Quenched free energy of a disordered copolymer at an interface

A directed polymer runs through four layers, and at each step stays, with weight x, or moves to an adjacent one. The new monomer gains the weight u in the first two layers or v in the last two. Steps are independently of type A with v = 4 or B with v = 6, equally likely, and x = 4 and u = 1 throughout. Bound γ = lim ⟨ln Z⟩/N = −βf per step.

Bounds are rounded outwards (lower ones down, upper ones up), as are the least and greatest ratios below. Gaps come from the printed numbers.

The state is the layer. From the old state (row) to the new (column), the transfer matrices are A = [4 1 0 0; 1 4 4 0; 0 1 16 4; 0 0 4 16] and B = [4 1 0 0; 1 4 6 0; 0 1 24 6; 0 0 6 24].

By Jensen, averaging Z itself bounds γ from above: (1/2)A + (1/2)B = [4 1 0 0; 1 4 5 0; 0 1 20 5; 0 0 5 20] has the characteristic polynomial λ⁴ − 48λ³ + 705λ² − 3480λ + 5225 and top eigenvalue 25.1200, so γ ≤ 3.2237. Multiplying each type's matrix by some c > 0 only adds ⟨ln c⟩ to γ, but can improve this annealed bound (Morita). Annealing shifts the types' frequencies to 0.401 and 0.599, and c = (3, 2) counters that. It gives [20 5 0 0; 5 20 24 0; 0 5 96 24; 0 0 24 96]/2, with eigenvalue 60.3027, and subtracting (1/2) ln 3 + (1/2) ln 2 leaves γ ≤ 3.2035. Such weights on runs of 2, 3 and 4 steps give 3.2034957, 3.2034957 and 3.2034957. From below, ln Z is convex in the entries' logarithms, so each entry may be replaced by its geometric mean: [4 1 0 0; 1 4 4.89898 0; 0 1 19.5959 4.89898; 0 0 4.89898 19.5959] has eigenvalue 24.6154, and γ ≥ 3.2033.

End the product of matrices with the column e = (1, 1, 4, 4), which doesn't change γ. A step M after the k steps W multiplies Z by a weighted mean of the ratios of WMe's components to We's, whatever came earlier. So the mean logarithms of the least and greatest ratio bound γ.
k = 0: Ae = (5, 21, 81, 80): 5 to 21; Be = (5, 29, 121, 120): 5 to 121/4. So ln 5 ≤ γ ≤ (1/2) ln 21 + (1/2) ln(121/4), or 1.609 ≤ γ ≤ 3.228.
k = 1: AAe = (41, 413, 1637, 1604): 41/5 to 1637/81; ABe = (49, 605, 2445, 2404): 49/5 to 815/27; BAe = (41, 575, 2445, 2406): 41/5 to 20.207; BBe = (49, 847, 3653, 3606): 49/5 to 30.191. The unrounded ratios give (1/2) ln(41/5) + (1/2) ln(49/5) ≤ γ ≤ (1/4) ln(1637/81) + (1/4) ln(815/27) + (1/4) ln(2445/121) + (1/4) ln(3653/121), or 2.193 ≤ γ ≤ 3.207.
k = 2: AAAe = (577, 8241, 33021, 32212): 577/41 to 20.172; AABe = (801, 12249, 49341, 48244): 801/41 to 30.142; ABAe = (739, 12121, 49319, 48276): 739/49 to 20.172; ABBe = (1043, 18049, 73719, 72308): 149/7 to 30.151; BAAe = (577, 11515, 49325, 48318): 577/41 to 20.174; BABe = (801, 17139, 73709, 72366): 801/41 to 30.147; BBAe = (739, 17011, 73691, 72414): 739/49 to 20.173; BBBe = (1043, 25355, 110155, 108462): 149/7 to 30.155. The unrounded ratios give 2.847 ≤ γ ≤ 3.206.

Gaps are relative to the plain annealed bound's excess over the last row's midpoint, 0.0202.
k | sequences | γ ≥ | γ ≤ | gap | time
2 | 8 | 2.847 | 3.206 | 1777% | <0.01 s
3 | 16 | 3.123 | 3.205 | 406% | <0.01 s
4 | 32 | 3.188 | 3.205 | 84% | <0.01 s
5 | 64 | 3.2014 | 3.2041 | 13% | <0.01 s
6 | 128 | 3.20318 | 3.20389 | 3.5% | <0.01 s
7 | 256 | 3.20336 | 3.20383 | 2.3% | <0.01 s
8 | 512 | 3.20341 | 3.20375 | 1.7% | <0.01 s
10 | 2,048 | 3.20346 | 3.20360 | 0.69% | 0.01 s
12 | 8,192 | 3.203484 | 3.203533 | 0.24% | 0.05 s
14 | 32,768 | 3.203491 | 3.203510 | 0.094% | 0.2 s
16 | 131,072 | 3.2034942 | 3.2035006 | 0.032% | 0.9 s
18 | 524,288 | 3.2034951 | 3.2034975 | 0.012% | 3 s

The periodic chain AB = [17 8 6 0; 8 21 120 24; 1 20 414 192; 0 4 192 408] grows at 3.20346 per step, below γ. Long pure stretches, with eigenvalues 20.1264 and 30.1161, give 3.2035, above γ.